Bazley's matrices for the lowest ¹S state of Fe²⁴⁺

In the continuum, with a fixed nucleus, in units of 1/26 bohr and 676 hartree,
H = p₁²/2 + p₂²/2 − 1/r₁ − 1/r₂ + 1/(26r₁₂).
Bound E, the bottom of the spectrum with L = 0, S = 0 and even parity.

Final and intermediate bounds are rounded outwards (lower ones down, upper ones up), with their coefficients rounded in the safe direction. Gaps come from the printed bounds.

1. No repulsion. The lowest ¹S levels Eₖ are −1 (1s²), −5/8 (1s2s), −5/9 (1s3s) and −17/32 (1s4s), with the continuum at −1/2, so E ≥ −1. The radial functions, before normalizing, are
1s: e^(−r); 2s: (2 − r)e^(−r/2); 3s: (27 − 18r + 2r²)e^(−r/3).

2. The matrix B of r₁₂. With x < y the two radii, r₁₂'s Legendre series contains (x²/(3y) + y)P₀. Call their direct and exchange radial integrals Dₖ and Xₖ. For example, the 1s cloud, spherically averaged, lies at a mean distance r + 1/r − (1/r + 1/2)e^(−2r) from a point at radius r.
B₁₁ = D₀ = 35/16
B₁₂ = √2D₀ ≈ −0.637101, with D₀ ≈ −0.4504983
B₂₂ = D₀ + X₀ ≈ 6.17053, with D₀ = 1007/162, X₀ ≈ −0.04552
B₁₃ = √2D₀ ≈ −0.268182, with D₀ ≈ −0.1896336
B₂₃ = D₀ + X₀ ≈ −1.81872, with D₀ ≈ −1.79728, X₀ ≈ −0.02144
B₃₃ = D₀ + X₀ ≈ 13.5911, with D₀ ≈ 13.6013, X₀ ≈ −0.0102

3. Projecting the repulsion. On any span of these states, 1/(26r₁₂) ≥ B⁻¹/26 by Cauchy–Schwarz, while states outside it keep at least the next bare level. With 1s² alone, B₁₁ = 2.1875 gives E ≥ min(−1 + 1/(26·2.1875), −5/8) = −447/455 ≥ −0.98242.
For more states, let M = 26B + diag(1/(Eₖ − e)). By Sylvester's law of inertia, the projected operator has as many levels below e as there are Eₖ < e, less the number of M's negative pivots. Each M below comes from the rounded B, and its pivots have the same signs with the exact B.
With 1s2s added, at e = −0.98189, above one bare level, M ≈ [1.65689, −16.564626; −16.564626, 163.23576] has pivots 1.66, −2.37. So E ≥ −0.98189.
With 1s3s added, at e = −0.98176, above one bare level, M ≈ [2.05044, −16.564626, −6.972732; −16.564626, 163.23678, −47.28672; −6.972732, −47.28672, 355.7149] has pivots 2.05, 29.4, −33.0. So E ≥ −0.98176.
Likewise, at e = −0.61829, above two bare levels, M ≈ [54.25521, −16.564626, −6.972732; −16.564626, 11.40248, −47.28672; −6.972732, −47.28672, 369.3088] has pivots 54.3, 6.35, −16.4, so the second ¹S level is at least −0.61829.

4. A trial state. Couple the orbitals e^(−r) (s) and e^(−r) (s), which have ⟨p²⟩ = 1 and 1, and ⟨1/r⟩ = 1 and 1.
The first has the potential 1/r − (1/r + 1)e^(−2r), which over the second's radial density 4r²e^(−2r) gives F⁰ = 1 − 0.25 − 0.125 = 0.625.
Multiplying the exponents by t gives ⟨H⟩ ≤ t² − 1.975961t, whose minimum at t ≈ 0.9880 proves E ≤ −0.97610.

Result: −0.98176 ≤ E ≤ −0.97610. Relative to the trial energy's rise above step 1, 0.0239, the gaps are 26.4% (one state), 24.2% (two states) and 23.7% (three states). A large basis gives −0.97619 (uncertified), 0.00557 above the lower bound and 0.00009 below the upper. Removing the outer particle within this sector takes between 321.8 and 325.7 hartrees.